Completing the square for He₃H₂⁷⁺ as a piece of the face-centred cubic lattice

Nuclei 1–5, of charges 2, 1, 2, 1, 2, are fixed at (0,1,1), (1,0,1), (2,0,0), (3,0,1) and (4,1,1), in units of 1/√2. An electron in ℝ³, at distances r₁, …, r₅ from them, has H = −½Δ − 2/r₁ − 1/r₂ − 2/r₃ − 1/r₄ − 2/r₅ in atomic units. We bound its ground energy E from below by an inequality that holds point by point.

Bounds are rounded outwards (lower ones down, upper ones up), and the proved floor on W also leaves a small margin. Gaps, and the percentages of them closed, come from the printed numbers.

For any real vector field F, ‖∇ψ + Fψ‖² ≥ 0 shows that E is at least the infimum of W = V + ½div F − ½|F|², V being H's potential. With unit vectors uᵢ pointing away from the nuclei, div uᵢ = 2/rᵢ. So F = 2u₁ + u₂ + 2u₃ + u₄ + 2u₅ cancels V exactly, but reaches |F| = 8 far away and proves only E ≥ −32.

The point group Cs makes the sites within {1,5} and {2,4} equivalent. The distances are
site | to 1 | to 2 | to 3 | to 4 | to 5
1 | 0 | 1 | 1.73 | 2.24 | 2.83
2 | 1 | 0 | 1 | 1.41 | 2.24
3 | 1.73 | 1 | 0 | 1 | 1.73

Keep those cusps but let F = Σ fᵢuᵢ weaken with tᵢ = rᵢ/(rᵢ + 1.2). Then V + ½div F = Σ [(fᵢ − Zᵢ)/rᵢ + ½uᵢ·∇fᵢ], Zᵢ being the charges. Tuning the coefficients, and then searching among round ones nearby, gives
f₁ = 2 − 1.5t₁ − 4t₁² + 3t₁t₂ + 0.5t₁t₃ − t₁t₅,
f₂ = 1 − 2.5t₂ − 3.5t₂² + 1.5t₂t₁ + 1.5t₂t₃ + t₂t₄ + 1.5t₂t₅,
f₃ = 2 − 5.5t₃ − 4.5t₃² + 3.5t₃(t₁+t₅) + 2.5t₃(t₂+t₄),
and the others by symmetry. Far away every t is 1, so Σ fᵢ = 2×(−1) + 2×0.5 + 4 = 3 and W = −4.5. At some nearer points, in floating point, with W from the two rounded columns before it:
point | all tᵢ | all fᵢ | V + ½div F | ½F² | W
centroid | 0.55 0.39 0.35 0.39 0.55 | 0.39 0.49 1.58 0.49 0.39 | −6.021 | 1.024 | −7.045
midway 1–2 | 0.29 0.29 0.52 0.60 0.68 | 1.35 0.80 0.83 −0.24 0.36 | −5.801 | 0.211 | −6.012
midway 2–3 | 0.52 0.29 0.29 0.48 0.62 | 0.33 0.74 1.74 0.16 0.21 | −5.806 | 0.484 | −6.290
midway 2–4 | 0.57 0.37 0.37 0.37 0.57 | 0.27 0.57 1.51 0.57 0.27 | −5.811 | 1.161 | −6.972
midway 1–3 | 0.42 0.29 0.42 0.56 0.64 | 0.86 0.78 1.36 −0.07 0.31 | −5.838 | 0.516 | −6.354
At a nucleus W stays finite, but can depend on the direction of approach: −6.23 ± 0.39 at 1, −6.34 ± 0.54 at 2 and −5.90 ± 0.28 at 3. The lowest value that a search finds is −7.059, at the distances 1.5, 0.82, 0.67, 0.82, 1.5 from the nuclei. Points prove nothing between them, so interval arithmetic covers space, up to symmetry, with about 50000 boxes, and proves W ≥ −7.07 in all of them and beyond. Hence E ≥ −7.07.

W is concave in the coefficients, so tuning them is a convex problem. The proved floors below come from unrounded coefficients, tuned with a penalty on their size and a margin far away to spare boxes; the last column is the optimum without those, on sample points and uncertified. If ten million boxes give no proof, the penalty is raised, and the table counts only the last try. Gaps are measured from the top of −6.586 ≤ E ≤ −6.559, which 11 Sturmian shells give in 1.2 s.
terms in fᵢ | coefficients | E ≥ | gap/(−E) | boxes | time | optimum
tᵢ | 3 | −10.2 | 56% | 4000 | 0.7 s | −10.1
up to tᵢ² | 6 | −9.31 | 42% | 9000 | 0.4 s | −9.19
up to tᵢ⁴ | 12 | −7.51 | 14% | 50000 | 1.0 s | −7.45
up to tᵢ², tᵢtⱼ | 16 | −6.96 | 6.1% | 200000 | 2.3 s | −6.94
up to tᵢ³, tᵢtⱼ | 19 | −6.87 | 4.7% | 300000 | 3.0 s | −6.85
up to tᵢ⁴, tᵢtⱼ, tᵢ²tⱼ, tᵢtⱼ² | 42 | −6.659 | 1.5% | 3000000 | 22 s | −6.654

From the optimum −9.19, two more powers of tᵢ close 66% of the gap, and the products tᵢtⱼ instead close 86%. Leaving out one product and its symmetric partners lowers the optimum −6.94 to −7.16 for t₂t₃ (1 apart) and −7.04 for t₁t₂ (1 apart), but widens the fourth row's optimal gap by under a fifth for t₁t₃ (1.73 apart), t₁t₄ (2.24 apart), t₁t₅ (2.83 apart) or t₂t₄ (1.41 apart).